Lower bounds from spin-reflection positivity for 2,3-naphthoquinodimethane in the Hubbard model

The molecule is C₁₂H₁₀, with the SMILES C=C1C=C2C=CC=CC2=CC1=C. Its 12 carbons, numbered in that order, have one π orbital each, and the 13 bonds are 1–2–…–12, 2–11 and 4–9. The Hamiltonian is H = −Σ tᵢⱼhᵢⱼ + U Σ nᵢ↑nᵢ↓, where hᵢⱼ = Σσ (c†ᵢσ cⱼσ + h.c.) hops along a bond. The hopping tᵢⱼ is 1.1 on 1–2, 3–4, 5–6, 7–8, 9–10 and 11–12, and 0.9 on the other bonds, with U = 3.

E(M) is the lowest energy of this finite lattice model with 12 π electrons and Sᶻ = M, that is, with total spin at least M. We certify these energies and the spin gap.

Bounds are rounded outwards (lower ones down, upper ones up), unless marked ≈. Differences and percentages come from the printed numbers, and errors marked < are rounded up.

Atoms 1, 3, 5, 7, 9 and 11 form one sublattice, against six in the other, and we start from half the difference, M = 0. Exchange particles and holes for the down spins, with a sign on one sublattice. A state becomes a 924×924 matrix W, indexed by the occupations a of six up electrons and b of six down holes. H acts as L(W) = TW + WT + D∘W, where T is the spinless hopping, ∘ multiplies entries, and D(a, b) = 18 − 3a·b. The cross term is minus a Gram matrix.

Replacing a Hermitian W by |W| can't raise that term and changes no other, so some lowest state has W₀ ⪰ 0 (Lieb). If W ≻ 0 and L(W) ⪰ eW, then E(0) tr(W₀W) = tr(W₀L(W)) ≥ e tr(W₀W). This matrix form of Barta's bound needs only 924×924 factorizations for 853,776 amplitudes. The Hückel levels are ±2.3149, ±1.8096, ±1.4149, ±1.1788, ±0.9096 and ±0.2788. W = 1 has L(W) = 2T, so the lowest six give e ≈ 2×(−7.9066) = −15.8132. The best determinant found gives −7.58760 and a converged Lanczos vector −8.90888. Errors below are measured from the latter, as shares of the correlation energy between the two, 1.32128.

The matrix exp(−βT) is a projected spin-density-wave state, and multiplying its entries by exp(−gD), a Gutzwiller factor, keeps it positive. With tr W² = 1 and δ = 10⁻⁷ added to the diagonal, the largest e and the Rayleigh quotient bracket E(0) (a dash is below −100):

β | g = 0 | g = 0.05 | g = 0.1 | g = 0.2 | g = 0.3
0.3 | [−11.1, −6.0] | [−11.6, −5.5] | [−12.0, −4.9] | [−12.8, −3.9] | [−13.4, −3.0]
0.5 | [−13.1, −7.4] | [−10.1, −7.2] | [−10.6, −6.8] | [−11.5, −5.8] | [−12.3, −4.7]
0.7 | [−46, −7.90] | [−15.1, −8.00] | [−9.69, −7.8] | [−10.7, −7.0] | [−11.6, −5.9]
1.5 | [–, −7.4] | [−53, −8.14] | [−23, −8.57] | [−10.6, −8.65] | [−10.6, −7.91]
3 | [–, −6.9] | [−70, −7.8] | [−36, −8.38] | [−22, −8.73] | [−17.5, −8.21]
10 | [–, −6.8] | [–, −7.6] | [–, −8.26] | [−86, −8.64] | [−78, −8.17]

The best lower bound here, at β = 0.7 and g = 0.1, errs by 59%, and the best upper bound, at β = 3 and g = 0.2, by 14%. The latter state's own lower bound is worse than that of W = 1. Lanczos vectors grown from W = 1 needn't be positive, so δ is tuned for their lower bounds.

steps | least eigenvalue of W | δ | E(0) ≥ | error | E(0) ≤ | error
4 | −0.03 | 0.1 | −11.99 | 233% | −7.048 | 141%
8 | −0.01 | 0.1 | −10.48 | 119% | −8.624 | 22%
12 | −0.003 | 0.1 | −11.86 | 223% | −8.881 | 2.1%
16 | −6×10⁻⁴ | 0.003 | −10.09 | 89% | −8.9072 | 0.13%
24 | −5×10⁻⁶ | 10⁻⁴ | −9.19 | 21% | −8.90888 | <0.0008%

After 78 Lanczos steps, W's eigenvalues begin 0.776, 0.336, 0.240, 0.193 and 0.191. With δ = 10⁻⁹ it proves −8.90889 ≤ E(0) ≤ −8.90888, in 12 s. Other sectors go the same way.

M | size of W | free electrons | E(M) ≥ | E(M) ≤ | E(M) − E(M − 1)
0 | 924 | −15.8132 | −8.9089 | −8.9088 | –
1 | 792 | −15.2556 | −8.5176 | −8.5175 | [0.3912, 0.3914]
2 | 495 | −13.4364 | −7.4783 | −7.4782 | [1.0392, 1.0394]
3 | 220 | −11.0788 | −6.0862 | −6.0861 | [1.3920, 1.3922]
4 | 66 | −8.2490 | −4.4439 | −4.4438 | [1.6422, 1.6424]
5 | 12 | −4.6298 | −2.4471 | −2.4470 | [1.9967, 1.9969]
6 | 1 | 0.0000 | 0.0000 | 0.0000 | [2.4470, 2.4471]

So the ground state is a singlet, and the lowest state of higher spin is 0.3912 to 0.3914 above it, against 0.5576 for free electrons.